25 particles with the Gaussian core exp(−2r²) in a periodic 2D cell

25 identical classical particles lie in a periodic cell of area 25, which is a square. They and their images interact by v(r) = exp(−2r²). Enclose e₀, the least value of the energy per particle e.

Bounds, including those on the frustration, are rounded outwards (lower ones down, upper ones up). Gaps come from the printed bounds.

The edges are 5, 5, and the wave exp(2πik·x) with indices (n₁ n₂) has k² = q/25, where q = n₁² + n₂². Take Ewald's split v = s + w with w = v and s = 0, as this Gaussian is wide, and let a hat denote the Fourier transform. Then e = b + ½ Σ s(r) + ½ Σ m ŵ(k). The first sum is over a particle's partners and images, averaged over particles, and the second over k ≠ 0, with m = |Σ exp(2πik·x)|²/625. The constant is b = [ŵ(0) − w(0)]/2 = 0.2854. Both sums are nonnegative, so e₀ ≥ 0.2853.

A Bravais lattice fits if its reciprocal basis has integer indices with determinant ±25. The best found are:
basis | q | first three r (partners) | ½ Σ m ŵ | e, at most
(5 0) (2 −5) | 25, 29 | 1 (2), 1.077 (2), 1.166 (2) | 0.01834 | 0.3038
(5 0) (1 5) | 25, 26 | 1 (2), 1.02 (2), 1.281 (2) | 0.0211 | 0.3065
(4 3) (3 −4) | 25, 25 | 1 (4), 1.414 (4), 2 (4) | 0.0228 | 0.3082
(1 4) (6 −1) | 17, 37 | 0.825 (2), 1.217 (2), 1.414 (2) | 0.0560 | 0.3414
None of 304 numerical descents beats the first.

Following Delsarte and Yudin, move a function g(x) = Σ g_k cos(2πk·x)/25 from the first sum to the second. Both stay nonnegative if g lies below s summed over images and g_k ≥ −ŵ(k), and the bound rises by [g₀ − g(0)]/2. Linear programs find g, and Taylor bounds on boxes prove the inequality. Gaps are relative to the 0.0184 between b and the upper bound. Unused waves have g_k = 0, so their ½ Σ m ŵ is dropped, which is listed for the best trial on the same scale. The relaxed (dual) optimum can give an unused wave an impossible m ≤ −0.002, and the first with k² < 5.5 is named.
q up to | waves | lower bound | gap | dropped | violated | seconds
8 | 24 | no gain | – | 100% | m(3 2) = −0.0092 | 0.04
16 | 48 | no gain | – | 100% | m(7 7) = −0.016 | 0.04
26 | 88 | 0.2875 | 89% | 38% | m(6 0) = −0.023 | 0.3
53 | 176 | 0.3019 | 10% | under 0.1% | m(6 5) = −0.21 | 0.2
82 | 260 | 0.3023 | 8.2% | under 0.1% | m(8 5) = −0.0061 | 0.7
125 | 400 | 0.3023 | 8.2% | under 0.1% | m(9 7) = −0.12 | 1.1
So 0.3023 ≤ e₀ ≤ 0.3038.

Some waves of the best certificate, with m averaged over those related by symmetry (uncertified; 0 means zero within the solvers' tolerance):
indices | number | q | k | ŵ | ŵ + g_k | m, relaxed | m, trial
(1 0) | 4 | 1 | 0.200 | 1.29 | 1.16 | 0 | 0
(1 1) | 4 | 2 | 0.283 | 1.06 | 0.941 | 0 | 0
(2 0) | 4 | 4 | 0.400 | 0.713 | 0.615 | 0 | 0
(3 0) | 4 | 9 | 0.600 | 0.266 | 0.202 | 0 | 0
(3 1) | 8 | 10 | 0.632 | 0.218 | 0.161 | 0 | 0
(3 2) | 8 | 13 | 0.721 | 0.121 | 0.0776 | 0 | 0
(4 0) | 4 | 16 | 0.800 | 0.0668 | 0.0340 | 0 | 0
(4 1) | 8 | 17 | 0.825 | 0.0548 | 0.0260 | 0 | 0
(3 3) | 4 | 18 | 0.849 | 0.0450 | 0.0185 | 0 | 0
(4 2) | 8 | 20 | 0.894 | 0.0303 | 0.00963 | 0 | 0
(4 3) | 8 | 25 | 1.000 | 0.0113 | 0 | 0.018 | 0
(5 0) | 4 | 25 | 1.000 | 0.0113 | 0 | 0.014 | 0.50
(5 1) | 8 | 26 | 1.020 | 0.00927 | 0 | 0.22 | 0
(5 2) | 8 | 29 | 1.077 | 0.00513 | 0 | 0.24 | 0.25
(4 4) | 4 | 32 | 1.131 | 0.00284 | 0 | 0.40 | 0
(5 3) | 8 | 34 | 1.166 | 0.00191 | 0 | 0.018 | 0.25
(6 0) | 4 | 36 | 1.200 | 0.00129 | 0 | 0.063 | 0
(6 1) | 8 | 37 | 1.217 | 0.00106 | 0 | 0.038 | 0
(6 2) | 8 | 40 | 1.265 | 0.000585 | 0.00082 | 0 | 0
(5 4) | 8 | 41 | 1.281 | 0.000480 | 0.0011 | 0 | 0
(7 5) | 8 | 74 | 1.720 | 7.12×10⁻⁷ | 7.7×10⁻⁵ | 0 | 0.25
Over all waves, and from unrounded values, the trial's ½ Σ (ŵ + g_k) m is 8% of the gap, with 6% from (7 5), and its pairs' s − g is the rest.

The infinite triangular crystal has e = 0.30119. This cell provably frustrates it, by between 0.0011 and 0.0027 per particle.